Ising model on the hcp lattice, with J₁, J₁′, J₂, J₄′, J₅ and J₆

The infinite hcp lattice consists of the integer points (x, y, z) with x − y ≡ 0 mod 3 for even z and x − y ≡ 1 mod 3 for odd z, with metric R² = x² + xy + y² + 2z². Each site has a spin σ = ±1, and H = Σ J σᵢσⱼ, counting each pair once, with couplings labelled by symmetry class.

class | R² | example | pairs per site
1 | 3 | (0,0,0) to (1,1,0), Δz = 0 | 3
1′ | 3 | (0,0,0) to (1,0,1), Δz = ±1 | 3
2 | 6 | (0,0,0) to (0,2,1) | 3
4′ | 9 | (0,0,0) to (3,0,0), Δz = 0 | 3
5 | 11 | (0,0,0) to (1,1,2) | 6
6 | 12 | (0,0,0) to (2,2,0) | 3

Bound the ground-state energy per site, E₀, for (J₁, J₁′, J₂, J₄′, J₅, J₆) = (5, −2, 2, −1, −2, 2), (−5, 4, −5, 4, −2, 2), (4, 2, 1, 2, −1, 2) and (6, 5, 2, 2, 1, 1).

With spatial averages C = ⟨σᵢσⱼ⟩, the energy per site is E = 3J₁C₁ + 3J₁′C₁′ + 3J₂C₂ + 3J₄′C₄′ + 6J₅C₅ + 3J₆C₆. An inequality that holds in every state of a small cluster can be averaged over all the cluster's symmetry images. That makes it a linear constraint on these moments in any configuration, periodic or not. Below, a, b, c, … are the values on a cluster's sites, in order, and brackets give the classes of their pairs. Each step adds a constraint that the last optimum violates, and minimizes E again. The steps were picked from a wider search, with the final certificate known.

For (5, −2, 2, −1, −2, 2), E = 15C₁ − 6C₁′ + 6C₂ − 3C₄′ − 12C₅ + 6C₆. Term by term, E ≥ −48 at the moments (C₁, C₁′, C₂, C₄′, C₅, C₆) = (−1, 1, −1, 1, 1, −1).
On the triangle a (0,0,0), b (−1,2,0), c (1,1,2) [ab in class 1; ac, bc in 5], ⟨(a+b−c)²⟩ = 3 + 2C₁ − 4C₅ ≥ 1, as the sum is odd, so L₁ = 1 + C₁ − 2C₅ ≥ 0. It was −2 at the last optimum; now linear programming gives E ≥ −36 at (−1, 1, −1, 1, 0, −1).
On the equilateral triangle a (0,0,0), b (1,1,0), c (−1,2,0) [all pairs in class 1], (a+b+c)² ≥ 1 gives L₂ = 1 + 3C₁ ≥ 0. It was −2; now E ≥ −30 at (−1/3, 1, −1, 1, 1/3, −1).
On (0,0,0), (3,0,0), (1,0,1) [ac in 1′; bc in 2; ab in 4′], (b+c−a)² ≥ 1 gives L₃ = 1 − C₁′ + C₂ − C₄′ ≥ 0. It was −2; now E ≥ −24 at (−1/3, 1, −1, −1, 1/3, −1).
On (4,−2,0), (0,0,0), (2,2,0) [all pairs in class 6], (a+b+c)² ≥ 1 gives L₄ = 1 + 3C₆ ≥ 0. It was −2; now E ≥ −20 at (−1/3, 1, −1, −1, 1/3, −1/3).
On (0,0,0), (2,2,0), (0,2,1) [ac, bc in 2; ab in 6], (a+b+c)² ≥ 1 gives L₅ = 1 + 2C₂ + C₆ ≥ 0. It was −4/3; now E ≥ −18 at (−1/3, 1, −1/3, −1/3, 1/3, −1/3).
On (0,0,0), (1,1,0), (1,0,1) [ab in 1; ac, bc in 1′], (a+b−c)² ≥ 1 gives L₆ = 1 + C₁ − 2C₁′ ≥ 0. It was −4/3; now E ≥ −16 at (−1/3, 1/3, −1/3, 1/3, 1/3, −1/3).
On a (1,0,−1), b (0,0,0), c (3,0,0), d (2,1,1), e (0,2,1) [de in 1; ab, cd in 1′; ac, be in 2; bd, ce in a further class 4, with R² = 9; bc in 4′; ad, ae in 5], ⟨(b+d+e−a−c)²⟩ = 5 + 2C₁ − 4C₁′ + 4C₂ − 2C₄′ − 4C₅ ≥ 1, so L₇ = 2 + C₁ − 2C₁′ + 2C₂ − C₄′ − 2C₅ ≥ 0. It was −2/3; now E ≥ −14 at (−1/3, 1/3, −1/3, −1/3, 1/3, −1/3).
The certificate is E + 14 = 3L₁ + 3L₂ + 2L₄ + 3L₇, in which no term is negative. From above, a search of periodic cells suggests σ = −1 only where x + y − z ≡ 0 mod 3 (6-site cell). Per cell 12 of 18, 8 of 18, 8 of 18, 0 of 18, 12 of 36 and 12 of 18 pairs are antiparallel, and the moments are (−1/3, 1/9, 1/9, 1, 1/3, −1/3), so E₀ = −14.
Relative to the ordering energy (a uniformly random configuration’s energy minus this one’s), 14, the gap went 243%, 157%, 114%, 71%, 43%, 29%, 14%, 0, and dropping one constraint reopens it to 29% (L₁), 43% (L₂), 29% (L₄) or 14% (L₇). The simpler choice of σ = −1 only where x + y + z ≡ 0 mod 2 (4-site cell) has moments (−1/3, 1/3, −1, −1/3, −1/3, 1), so the certificate's nonzero terms are L₁ = 4/3 and L₄ = 4, and it lies 3·(4/3) + 2·4 = 12 above the lower bound.

For (−5, 4, −5, 4, −2, 2), E = −15C₁ + 12C₁′ − 15C₂ + 12C₄′ − 12C₅ + 6C₆. With L₁ to L₇, E ≥ −68 at (1, −1, 1, −1, 1, −1/3).
On (0,2,−1), (0,0,0), (1,0,1) [bc in 1′; ab in 2; ac in 5], (b+c−a)² ≥ 1 gives L₈ = 1 + C₁′ − C₂ − C₅ ≥ 0. It was −2; now E ≥ −44 at (1, −1, 1, −1, −1, −1/3).
On (0,0,0), (3,0,0), (1,1,0) [ac, bc in 1; ab in 4′], (a+b−c)² ≥ 1 gives L₉ = 1 − 2C₁ + C₄′ ≥ 0. It was −2; now E ≥ −29 at (0, −1, 1, −1, −1, −1/3).
On (0,0,0), (3,0,0), (0,3,0) [all pairs in class 4′], (a+b+c)² ≥ 1 gives L₁₀ = 1 + 3C₄′ ≥ 0. It was −2; now E ≥ −26 at (1/3, −1, 1, −1/3, −1, −1/3).
On the sites of L₅, (a+b−c)² ≥ 1 gives L₁₁ = 1 − 2C₂ + C₆ ≥ 0. It was −4/3; now E ≥ −24 at (1/3, −1, 1/3, −1/3, −1/3, −1/3).
On (0,0,0), (1,1,0), (0,2,1) [ab in 1; bc in 1′; ac in 2], (b+c−a)² ≥ 1 gives L₁₂ = 1 − C₁ + C₁′ − C₂ ≥ 0. It was −2/3, but (1/3, −1/3, 1/3, −1/3, 1/3, −1/3) still reaches −24.
On a (1,−2,0), b (0,0,0), c (3,0,0), d (1,1,0), e (−1,2,0), f (1,0,1) [ab, bd, be, cd, de in 1; bf, df in 1′; af, cf, ef in 2; ad, bc in 4′; ac, ae, ce in 6], ⟨(b+d+2f−a−c−e)²⟩ = 9 − 6C₁ + 8C₁′ − 12C₂ − 4C₄′ + 6C₆ ≥ 1, so L₁₃ = 4 − 3C₁ + 4C₁′ − 6C₂ − 2C₄′ + 3C₆ ≥ 0. It was −2/3, but (1/3, −1/6, 1/3, −1/3, 1/2, −1/3) still reaches −24.
On (0,0,0), (3,0,0), (1,1,2) [ab in 4′; ac, bc in 5], (a+b−c)² ≥ 1 gives L₁₄ = 1 + C₄′ − 2C₅ ≥ 0. It was −1/3; now E ≥ −23 at (1/3, −2/3, 0, −1/3, 1/3, −1/3).
The certificate is E + 23 = (1/2)L₄ + 6L₈ + (21/4)L₉ + (9/4)L₁₀ + (3/2)L₁₃ + 3L₁₄. Take σ = −1 only where x − y ≡ 0, 3, 7, 10 mod 12 (8-site cell). Per cell 8 of 24, 20 of 24, 12 of 24, 16 of 24, 16 of 48 and 16 of 24 pairs are antiparallel, which matches the optimum, so E₀ = −23.
Relative to the ordering energy, 23, the gap went 196%, 91%, 26%, 13%, 4.3%, 4.3%, 4.3%, 0, and dropping one constraint reopens it to 1.1% (L₄), 13% (L₉), 17% (L₁₀), 4.3% (L₁₃) or 4.3% (L₁₄). Dropping just L₈ costs nothing. For general couplings the multipliers are (3J₁′ + 3J₂ + 2J₆)/2 on L₄, 9J₁′ + 6J₂ on L₈, (9J₁′ + 9J₂ − 6J₁)/4 on L₉, (2J₁ − J₁′ − 3J₂ + 4J₄′ + 4J₅)/4 on L₁₀, (−3J₁′ − 3J₂)/2 on L₁₃ and (−9J₁′ − 6J₂ − 6J₅)/2 on L₁₄. Varying J₁′ alone, the proof holds for 11/3 ≤ J₁′ ≤ 14/3.

For (4, 2, 1, 2, −1, 2), E = 12C₁ + 6C₁′ + 3C₂ + 6C₄′ − 6C₅ + 6C₆. With L₁ to L₁₄, E ≥ −17 at (−1/3, −1, −1/3, −1/3, 1/3, −1/3).
On the sites of L₁₂, (a+b+c)² ≥ 1 gives L₁₅ = 1 + C₁ + C₁′ + C₂ ≥ 0. It was −2/3; now E ≥ −14 at (−1/3, −2/3, 0, −1/3, 1/3, −1/3).
On the sites of L₆, (a+b+c)² ≥ 1 gives L₁₆ = 1 + C₁ + 2C₁′ ≥ 0. It was −2/3; now E ≥ −13 at (−1/3, −1/3, −1/3, −1/3, 1/3, −1/3).
On a (0,0,0), b (1,1,0), c (−1,2,0), d (1,0,1), e (0,2,1) [ab, ac, bc, de in 1; ad, bd, be, ce in 1′; ae, cd in 2], ⟨(a+b+c+d+e)²⟩ = 5 + 8C₁ + 8C₁′ + 4C₂ ≥ 1, so L₁₇ = 1 + 2C₁ + 2C₁′ + C₂ ≥ 0. It was −2/3; now E ≥ −11 at (−1/3, −1/3, 1/3, −1/3, 1/3, −1/3).
On a (2,−1,0), b (0,0,0), c (3,0,0), d (−1,2,0), e (2,2,0), f (0,3,0), g (1,1,2) [ab, ac, bd, ce, df, ef in 1; ad, ae, bc, bf, cf, de in 4′; ag, bg, cg, dg, eg, fg in 5; af, be, cd in 6], ⟨(a+b+c+d+e+f−g)²⟩ = 7 + 12C₁ + 12C₄′ − 12C₅ + 6C₆ ≥ 1, so L₁₈ = 1 + 2C₁ + 2C₄′ − 2C₅ + C₆ ≥ 0. It was −4/3; now E ≥ −7 at (−1/3, −1/3, 1/3, −1/3, −1/3, −1/3).
The certificate is E + 7 = L₄ + 3L₁₇ + 3L₁₈. Take σ = −1 only where x + y + 3z ≡ 0, 1, 2 mod 6 (12-site cell). Per cell 16 of 36, 28 of 36, 20 of 36, 24 of 36, 32 of 72 and 24 of 36 pairs are antiparallel, and the moments are (1/9, −5/9, −1/9, −1/3, 1/9, −1/3), so E₀ = −7.
Relative to the ordering energy, 7, the gap went 143%, 100%, 86%, 57%, 0, and dropping one constraint reopens it to 29% (L₄), 29% (L₁₇) or 57% (L₁₈). The simpler choice of σ = −1 only where x + y + z ≡ 0, 1 mod 4 (8-site cell) has moments (−1/3, 0, 0, 1/3, 1/3, −1/3), so the certificate's nonzero term is L₁₇ = 1/3, and it lies 3·(1/3) = 1 above the lower bound.

For (6, 5, 2, 2, 1, 1), E = 18C₁ + 15C₁′ + 6C₂ + 6C₄′ + 6C₅ + 3C₆. With L₁ to L₁₈, E ≥ −18 at (−1/3, −1/3, 1/3, −1/3, −1, −1/3).
On a (2,−1,0), b (0,0,0), c (3,0,0), d (1,1,0), e (1,0,1) [ab, ac, ad, bd, cd in 1; ae, be, de in 1′; ce in 2; bc in 4′], ⟨(a+b+c+d+e)²⟩ = 5 + 10C₁ + 6C₁′ + 2C₂ + 2C₄′ ≥ 1, so L₁₉ = 2 + 5C₁ + 3C₁′ + C₂ + C₄′ ≥ 0. It was −2/3; now E ≥ −84/5 at (−1/15, −7/15, 1/15, −1/3, −1, −1/3).
On a (0,0,0), b (3,0,0), c (1,0,1), d (2,−1,2), e (1,1,2) [de in 1; ac, cd, ce in 1′; bc in 2; ab in 4′; ad, ae, bd, be in 5], ⟨(a+b+c+d+e)²⟩ = 5 + 2C₁ + 6C₁′ + 2C₂ + 2C₄′ + 8C₅ ≥ 1, so L₂₀ = 2 + C₁ + 3C₁′ + C₂ + C₄′ + 4C₅ ≥ 0. It was −56/15; now E ≥ −23/2 at (−1/6, −1/6, −1/3, −1/3, −1/6, −1/3).
On a (1,−2,0), b (2,−1,0), c (0,0,0), d (3,0,0), e (1,1,0), f (−1,2,0), g (1,0,1) [ab, ac, bc, bd, be, ce, cf, de, ef in 1; bg, cg, eg in 1′; ag, dg, fg in 2; ae, bf, cd in 4′; ad, af, df in 6], ⟨(a+b+c+d+e+f+g)²⟩ = 7 + 18C₁ + 6C₁′ + 6C₂ + 6C₄′ + 6C₆ ≥ 1, so L₂₁ = 1 + 3C₁ + C₁′ + C₂ + C₄′ + C₆ ≥ 0. It was −2/3; now E ≥ −52/5 at (−1/15, −7/15, 1/15, −1/3, −1/15, −1/15).
On a (2,−1,0), b (0,0,0), c (3,0,0), d (−1,2,0), e (2,2,0), f (0,3,0), g (1,0,1), k (2,1,1), l (0,2,1), m (1,1,2), add these lines, whose means follow the arrows:
  4(ab + ac + bd + ce + df + ef) → 24C₁
  4(ag + bg + ck + dl + ek + fl + gm + km + lm) → 36C₁′
  2(ak + bl + cg + dg + el + fk) → 12C₂
  3(ad + ae + bc + bf + cf + de) → 18C₄′
  4(am + bm + cm + dm + em + fm) → 24C₅
  2(af + be + cd) → 6C₆
Over 2¹⁰ states the least sum is −24, so L₂₂ = 4 + 4C₁ + 6C₁′ + 2C₂ + 3C₄′ + 4C₅ + C₆ ≥ 0. It was −4/15; now E ≥ −72/7 at (−1/7, −3/7, 1/7, −1/7, −1/7, −1/7).
The certificate is E + 72/7 = (9/7)L₁₆ + (3/7)L₁₇ + (15/14)L₁₉ + (15/14)L₂₀ + (18/7)L₂₁ + (3/7)L₂₂. Take σ = −1 only where 2x − 4y + 7z ≡ 0, 1, 3, 7, 8, 10, 13 mod 14 (14-site cell). Per cell 24 of 42, 30 of 42, 18 of 42, 24 of 42, 48 of 84 and 24 of 42 pairs are antiparallel, which matches the optimum, so E₀ = −72/7.
Relative to the ordering energy, 72/7, the gap went 75%, 63%, 12%, 1.1%, 0, and dropping one constraint reopens it to 1.6% (L₁₆), 2.1% (L₁₇), 6.9% (L₁₉), 6.9% (L₂₀), 10% (L₂₁) or 1.1% (L₂₂). As C₁ = −1/7 + (1/7)L₁₆ − (2/7)L₁₇ + (2/7)L₁₉ + (2/7)L₂₀ + (2/7)L₂₁ − (2/7)L₂₂, any configuration within ε of E₀ has −1/7 − (2/3)ε ≤ C₁ ≤ −1/7 + (4/15)ε.

The searches whose results were kept took 0.2 s, with candidate clusters and inequalities already listed.